An electron and a repulsive charge in a disc with a harmonic potential: Temple and Lehmann bounds

In effective atomic units, H = −½∇² + 1/r + 0.00125r² acts in the 2D continuum region r < 8, with ψ = 0 at r = 8. States go as e^(imφ). Enclose E, the second level with m = −3. Levels are counted within that sector.

Bounds, including intermediate ones, are rounded outwards (lower ones down, upper ones up). Gaps and percentages come from the printed numbers.

If E < ρ ≤ E₃, the third level, then (H − E)(H − ρ) ≥ 0. That gives Temple's E ≥ ⟨H⟩ − variance/(ρ − ⟨H⟩) whenever ⟨H⟩ < ρ. Since 1/r + 0.00125r² ≥ 0.203, and the third level without it is at least 1.323, E₃ ≥ 1.526. Rounding down, take ρ = 1.52.

Put r = 8x and write the radial function as r³ f(x). On 0 < x < 1,
  Hf = [−25x f″ − 175f′ + (400 + 256x³)f]/(3200x).
The measure is x⁷ dx, and f needs f(1) = 0. The first four basis functions are
  f₁ = 1 − x,  Hf₁ = (23/128)/x − 1/8 + (2/25)x² − (2/25)x³
  f₂ = x − x²,  Hf₂ = −(7/128)/x + 1/4 − (1/8)x + (2/25)x³ − (2/25)x⁴
  f₃ = x² − x³,  Hf₃ = −1/8 + (43/128)x − (1/8)x² + (2/25)x⁴ − (2/25)x⁵
  f₄ = x³ − x⁴,  Hf₄ = −(27/128)x + (7/16)x² − (1/8)x³ + (2/25)x⁵ − (2/25)x⁶
i, j | ⟨fᵢ, fⱼ⟩ | ⟨fᵢ, Hfⱼ⟩ | ⟨Hfᵢ, Hfⱼ⟩
1, 1 | 1/360 | 141377/88704000 | ≈0.00106046763
1, 2 | 1/495 | 4393/3660800 | ≈8.95502827e-4
2, 2 | 1/660 | 73427/76876800 | ≈8.30832951e-4
1, 3 | 1/660 | 53819/57657600 | ≈7.88127806e-4
2, 3 | 1/858 | 223921/288288000 | ≈7.82183885e-4
3, 3 | 1/1092 | 41959/64064000 | ≈7.73569146e-4
1, 4 | 1/858 | 23869/32032000 | ≈7.14165966e-4
2, 4 | 1/1092 | 61801/96096000 | ≈7.44912398e-4
3, 4 | 1/1365 | 1826003/3267264000 | ≈7.64506741e-4
4, 4 | 1/1680 | 87169/178214400 | ≈7.77299860e-4

The 2×2 secular equation ε² − 1.72071ε + 0.644977 ≈ 0 has roots 0.55176 and 1.1690 (rounded up), so E ≤ 1.1690. Lehmann's vector, which maximizes the Temple bound, is near
  f = 4f₁ − 3f₂ = 4 − 7x + 3x²,
  Hf = (113/128)/x − 5/4 + (3/8)x + (8/25)x² − (14/25)x³ + (6/25)x⁴,
with ⟨H⟩ ≈ 0.551979 and variance 0.003043. Subtracting 0.003043/0.9680 ≈ 0.003144 gives E ≥ 0.54883.
The 3×3 secular equation ε³ − 3.70141ε² + 3.91707ε − 1.20036 ≈ 0 has roots 0.54904, 1.0303 and 2.1222 (rounded up), so E ≤ 1.0303. Lehmann's vector is near
  f = 16f₁ − 38f₂ + 21f₃ = 16 − 54x + 59x² − 21x³,
  Hf = (317/64)/x − 113/8 + (1511/128)x − (269/200)x² − (108/25)x³ + (118/25)x⁴ − (42/25)x⁵,
with ⟨H⟩ ≈ 1.03020 and variance 0.021954. Subtracting 0.021954/0.4898 ≈ 0.04482 gives E ≥ 0.9853.
The 4×4 secular equation ε⁴ − 6.817833ε³ + 14.78047ε² − 12.32676ε + 3.349422 ≈ 0 has roots 0.54874, 1.0188, 1.6766 and 3.5739 (rounded up), so E ≤ 1.0188. Lehmann's vector is near
  f = 13f₁ − 5f₂ − 44f₃ + 34f₄ = 13 − 18x − 39x² + 78x³ − 34x⁴,
  Hf = (167/64)/x + 21/8 − (1365/64)x + (4283/200)x² − (569/100)x³ − (78/25)x⁴ + (156/25)x⁵ − (68/25)x⁶,
with ⟨H⟩ ≈ 1.0239 and variance 0.01523. Subtracting 0.01523/0.4961 ≈ 0.0307 gives E ≥ 0.9932.

More polynomials close the gap, which is given relative to Δ = E₃ − E ≈ 0.610:
functions | Ritz upper | Temple with Ritz's vector | Lehmann lower | gap/Δ | seconds
2 | 1.17 | −0.69 | 0.55 | 1.0 | 0.002
3 | 1.031 | 0.984 | 0.985 | 0.075 | 0.003
4 | 1.019 | 0.937 | 0.994 | 0.041 | 0.005
5 | 1.0141 | 1.0118 | 1.0128 | 0.0021 | 0.005
7 | 1.013768 | 1.013734 | 1.013748 | 3.3e-5 | 0.009
9 | 1.01376524 | 1.01376503 | 1.01376512 | 2.0e-7 | 0.01
12 | 1.013765224526 | 1.013765224320 | 1.013765224470 | 9.2e-11 | 0.02

The lower bound that each floor gives, with four functions (the last is min Hψ/ψ for a polynomial with two nodes):
floor | ρ | Lehmann
potential's minimum | 1.526 | 0.9948
local energy | 1.623 | 0.9995
At ρ = 1.52, raising the lower bound from 0.994 to 1.013765224470 closes 79% of the 4-function gap.

Local-energy bounds on the same level with ∂ψ/∂r = −σψ at r = 8:
σ | lower | upper
0 | 0.75317 | 0.75318
0.1 | 0.76813 | 0.76814
1 | 0.87133 | 0.87134
∞ (ψ = 0) | 1.01376 | 1.01377